Replacing the long-range repulsion in an acyclic C₁₂H₁₄ hydrocarbon by a short-range lower bound

The molecule is C₁₂H₁₄, with the SMILES C=CC(C=C)=CC=C(C=C)C=C. Its 12 carbons, numbered in that order, have one π orbital each, and the 11 bonds are 1–2–3–4–5, 6–7–8–9–10, 11–12, 3–6 and 8–11. The Hamiltonian is H = −Σ tᵢⱼhᵢⱼ + U Σ nᵢ↑nᵢ↓ + Σ Vᵢⱼ(nᵢ − 1)(nⱼ − 1), where hᵢⱼ = Σσ (c†ᵢσ cⱼσ + h.c.) hops along a bond. The hopping tᵢⱼ is 2.2 eV on 2–3, 3–4, 6–7, 8–9 and 8–11, and 2.6 eV on the other bonds, with U = 11.13 eV. The geometry is idealized as flat, with bonds of 1.4 Å and 120° angles; 1–2–3–4, 6–3–4–5, 2–3–6–7, 3–6–7–8, 6–7–8–9, 11–8–9–10 and 7–8–11–12 are trans. The last sum has each pair of atoms once. At r Å apart, Vᵢⱼ is the Mataga–Nishimoto form U/(1 + Ur/14.4) rounded to 0.01 eV, which at the shortest distances gives 5.35 eV at 1.40 Å, 3.87 eV at 2.425 Å and 3.52 eV at 2.80 Å.

E₀ is the lowest energy of this finite Pariser–Parr–Pople model with 12 π electrons. How much of the repulsion can a short-range model keep, while staying below it as an operator?

Bounds are rounded outwards (lower ones down, upper ones up), and the uniform repulsion W is rounded down. Errors come from the printed numbers.

Up to one-body terms the repulsion is ½Σᵢⱼ Vᵢⱼnᵢnⱼ, with Vᵢᵢ = U. Its rows for inequivalent atoms are:
atom 1: 11.13, 5.35, 3.87, 2.88, 2.62, 3.52, 2.62, 2.27, 1.87, 1.74, 2.34, 1.95
atom 2: 5.35, 11.13, 5.35, 3.87, 3.52, 3.87, 2.88, 2.34, 1.95, 1.87, 2.27, 1.87
atom 3: 3.87, 5.35, 11.13, 5.35, 3.87, 5.35, 3.87, 2.88, 2.34, 2.27, 2.62, 2.09
atom 4: 2.88, 3.87, 5.35, 11.13, 5.35, 3.87, 3.52, 2.62, 2.27, 2.34, 2.27, 1.87
atom 5: 2.62, 3.52, 3.87, 5.35, 11.13, 2.88, 2.62, 2.09, 1.87, 1.95, 1.87, 1.58
atom 6: 3.52, 3.87, 5.35, 3.87, 2.88, 11.13, 5.35, 3.87, 2.88, 2.62, 3.52, 2.62

Put xᵢ = nᵢ − 1, so that Σxᵢ = 0; all eigenvalues below are on such neutral vectors. If V − W is positive semidefinite on them, dropping ½x·(V − W)x can only lower the energy. This is Onsager's argument, and it leaves the repulsion W and a one-body potential. The simpler model's ground state, tried in the full H, also gives an upper bound. A uniform on-site W can be as large as V's least eigenvalue, 4.572 eV, whose charge pattern is (0.11, −0.24, 0.45, −0.27, 0.11, −0.38, 0.38, −0.45, 0.24, −0.11, 0.27, −0.11). With W = 4.57 eV, the dropped term's mean in H's numerical ground state is spread over V's eigenvectors as follows.

eigenvalue v | ⟨x²⟩ along it | ½(v − 4.57)⟨x²⟩
4.572 | 0.5635 | 0.001
4.731 | 0.5049 | 0.041
5.511 | 0.4018 | 0.189
5.572 | 0.4987 | 0.250
5.581 | 0.4946 | 0.250
6.307 | 0.4463 | 0.388
7.011 | 0.2508 | 0.306
9.637 | 0.0907 | 0.230
9.705 | 0.1041 | 0.267
10.710 | 0.0566 | 0.174
17.625 | 0.0389 | 0.254

A small semidefinite program then chooses, for each of three ranges, a W that is positive semidefinite on neutral vectors and makes that mean nearly least, and V − W ⪰ 0 is checked exactly after rounding. The table has one entry of each symmetry class where some W isn't 0.

atom or pair | V | W on-site | W up to one bond | W up to two bonds
1 | 11.13 | 6.57 | 7.28 | 7.85
2 | 11.13 | 3.83 | 6.42 | 6.85
3 | 11.13 | 4.35 | 5.91 | 7.43
4 | 11.13 | 4.19 | 5.62 | 6.73
5 | 11.13 | 6.43 | 6.82 | 7.42
6 | 11.13 | 4.49 | 5.97 | 6.19
1–2 | 5.35 | 0 | 1.25 | 1.79
2–3 | 5.35 | 0 | 0.80 | 1.70
3–4 | 5.35 | 0 | 0.62 | 1.75
3–6 | 5.35 | 0 | 0.62 | 1.30
4–5 | 5.35 | 0 | 0.65 | 1.50
6–7 | 5.35 | 0 | 0.69 | 1.00
1–3 | 3.87 | 0 | 0 | 0.67
2–4 | 3.87 | 0 | 0 | 0.09
2–6 | 3.87 | 0 | 0 | 0.09
3–5 | 3.87 | 0 | 0 | 0.85
3–7 | 3.87 | 0 | 0 | 0.26
4–6 | 3.87 | 0 | 0 | 0.27

Each interacting model's energy is certified by Barta's inequality in Lieb's cone of spin-reflection-positive states, in about 12 s. The best determinant found, which breaks spin symmetry with |n↑ − n↓| up to 0.59, gives −18.622 eV, which is 3.080 eV above the last row's upper bound. Errors are measured from that bound, as shares of this correlation energy.

W | largest eigenvalue of V − W | dropped term's mean in H's state | Σ⟨nᵢ↑nᵢ↓⟩ in the simpler model | E₀ ≥ | E₀ ≤ | lower bound's error
none (Hartree) | 17.63 | 10.234 | 3.00 | −35.811 | −17.590 | 458%
uniform on-site | 13.06 | 2.350 | 2.02 | −24.356 | −21.329 | 86%
on-site | 12.84 | 1.781 | 1.93 | −23.716 | −21.415 | 65%
up to one bond | 9.93 | 0.693 | 1.81 | −22.451 | −21.635 | 24%
up to two bonds | 7.13 | 0.545 | 1.79 | −22.274 | −21.671 | 19%
all of V | 0.00 | 0.000 | 1.73 | −21.703 | −21.702 | –

Cutting V off in the fluctuations x, while keeping the one-body potential, isn't safe. Taking U alone or U and the bonds' Vᵢⱼ as W leaves least eigenvalues of −6.56 and −7.66 eV in V − W, and gives energies of about −14.862 and −21.954 eV, the first of which is above E₀.